Glauber dynamics of a lattice gas on the martini lattice

Every site of the martini lattice, a honeycomb with every second site replaced by a triangle (each triangle site has 2 triangle bonds and 1 linking bond; each lone site has 3 linking bonds) has a particle (●) or none (○). A configuration's weight has a factor 0 per triangle bond with both ends occupied, 2 per linking bond with both ends occupied, 1/5 per particle on triangle sites and 3 per particle on lone sites. At rate 1 each site is redrawn given the rest. Bound the generator's least nonzero decay rate Δ, for all large periodic systems whose sides are multiples of 6 cells.

All bounds and ranges are rounded outwards (lower limits down, upper ones up). The percentage width comes from the printed bounds.

Dobrushin's bound. A one-site difference between two coupled copies heals at rate 1. It spreads to a neighbour no faster than its influence, the total variation by which it changes that neighbour's law. So Δ ≥ 1 − Σ influence. Throughout, outside neighbours are treated as independent, even if shared or adjacent, which only adds cases. A site's law, as one neighbour (the partner) changes, with one row for each value of its odds:
other neighbours | odds ●:○ without the partner | P(●) if the partner is ●, ○ | influence
triangle site, triangle bond:
triangle ●, linking ● | 0:1 | 0, 0 | 0
triangle ○, linking ● | 2:5 | 0, 2/7 | 2/7
triangle ○, linking ○ | 1:5 | 0, 1/6 | 1/6
triangle site, linking bond:
triangle ●● | 0:1 | 0, 0 | 0
triangle ○○ | 1:5 | 2/7, 1/6 | 5/42
lone site, linking bond:
linking ●● | 12:1 | 24/25, 12/13 | 12/325
linking ●○ | 6:1 | 12/13, 6/7 | 6/91
linking ○○ | 3:1 | 6/7, 3/4 | 3/28
Here weighting triangle and lone sites 5:3 multiplies each term by the neighbour's weight over the site's, and 1 − max(2·2/7 + (3/5)·3/28, 5·5/42) gives Δ ≥ 51/140.

Pairs. Minus the generator is a sum H of projectors hₓ = 1 − (conditional average over site x), which commute unless adjacent, so H² ≥ H + Σ{h,h′} over bonds. Also {h,h′} ≥ −c(th + h′/t) for any t > 0, with c the two sites' maximal correlation given the rest. The largest distinct values:
bond | their odds without each other | joint weights | c²
triangle | 2:5, 2:5 | [[0,2], [2,5]] | 4²/(2·7·2·7) = 4/49
triangle | 2:5, 1:5 | [[0,2], [1,5]] | 2²/(2·6·1·7) = 1/21
triangle | 1:5, 1:5 | [[0,1], [1,5]] | 1²/(1·6·1·6) = 1/36
linking | 1:5, 12:1 | [[24,1], [60,5]] | 60²/(25·65·84·6) = 2/455
linking | 1:5, 6:1 | [[12,1], [30,5]] | 30²/(13·35·42·6) = 5/637
linking | 1:5, 3:1 | [[6,1], [15,5]] | 15²/(7·20·21·6) = 5/392
So c ≤ 2/7 on triangle bonds and 0.113 on linking bonds. Then weighting triangle and lone sites 5:3 multiplies each term by the neighbour's weight over the site's, and 1 − max(2·2/7 + (3/5)·0.113, 5·0.113) gives Δ ≥ 0.360.

The coefficient of h may depend on the other sites, which h leaves alone. An exact check shows {h,h′} + ah + a′h′ ≥ 0 with these a, listed by the site's odds without its partner, for partner ●, ○ (a dash where h vanishes):
triangle site, triangle bond: 2:5 → –, 0.29; 1:5 → –, 0.17
lone site, linking bond: 12:1 → 0.2, 0.12; 6:1 → 0.25, 0.17; 3:1 → 0.27, 0.2
triangle site, linking bond: 1:5 → 0.03, 0.27
Over its bonds, a site's a add up to 2·0.29 + 0.03 = 0.61 amid triangle ○○, linking ● (triangle); 2·0.17 + 0.27 = 0.61 amid triangle ○○, linking ○ (triangle); 3·0.2 = 0.6 amid linking ●●● (lone); 0.12 + 2·0.25 = 0.62 amid linking ●●○ (lone); 2·0.17 + 0.27 = 0.61 amid linking ●○○ (lone); 3·0.2 = 0.6 amid linking ○○○ (lone). The largest possible sum is 0.62, so Δ ≥ 0.38.

Clusters. A semidefinite program shares the products in H² among the bonds and the connected sets of k sites, so that each set's Σb{h,h′} + Σah is ≥ 0 for every boundary. Then Δ ≥ 1 − Σa, summed over the sets that contain a site.
k | shapes | boundary cases | Δ ≥ (each a constant) | Δ ≥ (each a depends on the neighbours) | unknowns in the latter | seconds
2 | 2 | 11 | 0.368 | 0.404 | 10 | 0.01
3 | 3 | 39 | 0.623 | 0.643 | 36 | 0.04
4 | 4 | 69 | 0.648 | 0.661 | 64 | 0.1
5 | 5 | 143 | 0.657 | 0.664 | 112 | 0.7
Without the positive products of non-neighbours, k = 5 gives 0.649.

Upper bound. Δ ≤ ⟨H²⟩/⟨H⟩ for any test function. Take Σεₓuₓ, with u = 1, 0 on ●, ○ and ε having phases in multiples of π/3 whose differences have mean cosine −1/2 on triangle bonds and 1 on linking bonds (averaging over the pattern's symmetric images gives every such bond that mean), of size 3:2 on triangle and lone sites. With dₓ = hₓuₓ, the ratio is 1 + 2Σ_bonds Re(ε*ε′)⟨dd′⟩/Σ_sites |ε|²⟨d²⟩. Each average lies between its extremes over all boundary conditions of a surrounding patch:
patch | ⟨d²⟩ triangle | ⟨d²⟩ lone | ⟨dd′⟩ triangle | ⟨dd′⟩ linking | Δ ≤
6 sites (0.01 s) | 0.119 to 0.141 | 0.142 to 0.177 | 0.0311 to 0.0383 | −0.0157 to −0.0104 | 0.732
10 sites (0.02 s) | 0.122 to 0.128 | 0.149 to 0.157 | 0.0314 to 0.0333 | −0.0126 to −0.0108 | 0.698
14 sites (0.05 s) | 0.123 to 0.127 | 0.153 to 0.157 | 0.0318 to 0.0331 | −0.0119 to −0.0112 | 0.689
20 sites (0.7 s) | 0.125 to 0.127 | 0.1549 to 0.1558 | 0.0325 to 0.033 | −0.0118 to −0.0116 | 0.681
Per cell, the last is 1 + (−27·0.0325 − 36·0.0116)/(27·0.127 + 4·0.1558). So 0.664 ≤ Δ ≤ 0.681, a width of 2.5% of the upper bound.